Cluster expansion of a lattice gas on the compressed body-centred tetragonal lattice: how to share the energy among clusters

The infinite compressed body-centred tetragonal lattice consists of the integer points (x, y, z) with all three coordinates even or all odd, with metric R² = 2x² + 2y² + z². Each site has an occupation n = 0 or 1, and H = Σ V nᵢnⱼ + Σ W nᵢnⱼnₖ − Σ μ nᵢ, counting each pair once, with couplings labelled by symmetry class. W₁ acts on every image of the triangle (0,0,0), (1,1,1), (0,0,2) (4 per site). W₂ acts on every image of the triangle (0,0,0), (2,0,0), (1,1,1) (8 per site).

class | R² | example | pairs per site
1 | 4 | (0,0,0) to (0,0,2) | 1
2 | 5 | (0,0,0) to (1,1,1) | 4

Bound the ground-state energy per site, E₀, for (V₁, V₂, W₁, W₂, μ) = (8, 1, −2, 2, 36), (5, 3, −2, 1, 24) and (8, 2, −4, 4, 11).

With spatial averages θ = ⟨n⟩, P = ⟨nᵢnⱼ⟩ and T = ⟨nᵢnⱼnₖ⟩, the energy per site is E = V₁P₁ + 4V₂P₂ + 4W₁T₁ + 8W₂T₂ − μθ. If a cluster's energy ε averages to E over its symmetry images, then E₀ ≥ min ε. Equal shares divide each coefficient by the number of such terms in the cluster. Optimized shares, from a linear program, move weight between terms that are congruent under the lattice's symmetries. Consistent marginals also allow differences of congruent products that are not in H, which average to zero too. Every bound is checked exactly on all states. The clusters need not be nested, and a site's letter also stands for its value.

sites | cluster | terms in θ, P₁, P₂, T₁, T₂ | states up to symmetry
6 | a (1,1,−1), b (0,0,0), c (2,0,0), d (0,2,0), e (2,2,0), f (1,1,1) | 6, 1, 8, 4, 8 | 18
8 | a (1,−1,−1), b (1,1,−1), c (0,0,0), d (2,0,0), e (1,−1,1), f (1,1,1), g (0,0,2), k (2,0,2) | 8, 4, 12, 8, 12 | 55
11 | a (1,1,−1), b (0,0,0), c (2,0,0), d (0,2,0), e (2,2,0), f (1,1,1), g (0,0,2), k (2,0,2), l (0,2,2), m (2,2,2), o (1,1,3) | 11, 6, 16, 12, 16 | 246
13 | a (0,0,0), b (2,0,0), c (0,2,0), d (2,2,0), e (1,−1,1), f (−1,1,1), g (1,1,1), k (3,1,1), l (1,3,1), m (0,0,2), o (2,0,2), p (0,2,2), r (2,2,2) | 13, 4, 24, 12, 32 | 708

The 6-site cluster can be checked by hand. The table below lists its states up to symmetry, with their sums of the terms in θ, P₁, P₂, T₁, T₂, and their energies.
For (8, 1, −2, 2, 36), equal shares for (θ, P₁, P₂, T₁, T₂) are (−6, 8, 1/2, −2, 2), which gives ε₁ ≥ −24. Adding −2(a + f) + (b + c + d + e), which averages to 0, gives ε₁′ ≥ −20.
For (5, 3, −2, 1, 24), equal shares are (−4, 5, 3/2, −2, 1), which gives ε₂ ≥ −16. Adding −(7/3)(a + f) + (7/6)(b + c + d + e), which averages to 0, gives ε₂′ ≥ −34/3.
For (8, 2, −4, 4, 11), equal shares are (−11/6, 8, 1, −4, 4), which gives ε₃ ≥ −22/3. Adding −(4/3)(a + f) + (2/3)(b + c + d + e), which averages to 0, gives ε₃′ ≥ −14/3.

abcdef | sums of its terms | 2ε₁ | 2ε₁′ | 2ε₂ | 6ε₂′ | 6ε₃ | 6ε₃′
000000 | 0, 0, 0, 0, 0 | 0 | 0 | 0 | 0 | 0 | 0
000001 | 1, 0, 0, 0, 0 | −12 | −16 | −8 | −38 | −11 | −19
000010 | 1, 0, 0, 0, 0 | −12 | −10 | −8 | −17 | −11 | −7
000011 | 2, 0, 1, 0, 0 | −23 | −25 | −13 | −46 | −16 | −20
000110 | 2, 0, 0, 0, 0 | −24 | −20 | −16 | −34 | −22 | −14
000111 | 3, 0, 2, 0, 1 | −30 | −30 | −16 | −48 | 3 | 3
001100 | 2, 0, 0, 0, 0 | −24 | −20 | −16 | −34 | −22 | −14
001101 | 3, 0, 2, 0, 0 | −34 | −34 | −18 | −54 | −21 | −21
001110 | 3, 0, 0, 0, 0 | −36 | −30 | −24 | −51 | −33 | −21
001111 | 4, 0, 3, 0, 2 | −37 | −35 | −19 | −50 | 22 | 26
011110 | 4, 0, 0, 0, 0 | −48 | −40 | −32 | −68 | −44 | −28
011111 | 5, 0, 4, 0, 4 | −40 | −36 | −20 | −46 | 65 | 73
100001 | 2, 1, 0, 0, 0 | −8 | −16 | −6 | −46 | 26 | 10
100011 | 3, 1, 2, 1, 0 | −22 | −28 | −12 | −57 | 3 | −9
100111 | 4, 1, 4, 2, 2 | −28 | −32 | −14 | −56 | 28 | 20
101101 | 4, 1, 4, 2, 0 | −36 | −40 | −18 | −68 | −20 | −28
101111 | 5, 1, 6, 3, 4 | −34 | −36 | −16 | −55 | 53 | 49
111111 | 6, 1, 8, 4, 8 | −32 | −32 | −14 | −42 | 126 | 126

For (8, 1, −2, 2, 36), take vacancies only where x + y + z ≡ 0 mod 4 (4-site cell, space group I4/mmm). Its moments (θ, P₁, P₂, T₁, T₂) are (3/4, 1/2, 1/2, 1/4, 1/4), so E₀ ≤ −19. The table gives a lowest state of each cluster under equal shares, and its lower bounds. Gaps, in brackets, are relative to the ordering energy (a uniformly random configuration’s energy minus this one’s), −14 + 19 = 5. Consistent marginals gain nothing over optimized shares on these clusters.

sites | lowest state | equal | optimized
6 | 011110 | −24 (100%) | −20 (20%)
8 | 11010111 | −62/3 (33%) | −19
11 | 10110110011 | −230/11 (38%) | −20 (20%)
13 | 1111110111111 | −932/39 (98%) | −19

So E₀ = −19. On 6 sites equal shares pick 011110, which, averaged over the cluster's symmetries, gives ⟨b⟩ = 1 but ⟨a⟩ = 0, although these are congruent.

For (5, 3, −2, 1, 24), take vacancies only at (0,0,0), with periods (0,0,2), (2,2,0), (2,−2,0) (4-site cell, space group P4/mmm). Its moments are (3/4, 3/4, 1/2, 1/2, 1/4), so E₀ ≤ −41/4. Gaps, in brackets, are relative to the ordering energy, −31/4 + 41/4 = 5/2. Consistent marginals gain nothing over optimized shares on these clusters.

sites | lowest state | equal | optimized
6 | 011110 | −16 (230%) | −34/3 (43%)
8 | 11000011 | −12 (70%) | −41/4
11 | 01111011110 | −466/33 (155%) | −34/3 (43%)
13 | 1111110111111 | −487/39 (89%) | −41/4

So E₀ = −41/4.

For (8, 2, −4, 4, 11), take particles only where z ≡ 0 mod 3 (3-site cell, space group I4/mmm). Its moments are (1/3, 0, 0, 0, 0), so E₀ ≤ −11/3. Gaps, in brackets, are relative to the ordering energy, 1/2 + 11/3 = 25/6. Consistent marginals gain nothing over optimized shares on these clusters.

sites | lowest state | equal | optimized
6 | 011110 | −22/3 (88%) | −14/3 (24%)
8 | 11000011 | −11/2 (44%) | −11/3
11 | 10110101101 | −17/3 (48%) | −14/3 (24%)
13 | 0110110110110 | −212/39 (42%) | −11/3

So E₀ = −11/3.

The linear programs for the two largest clusters took 0.1 s on 11 sites and 0.3 s on 13 sites.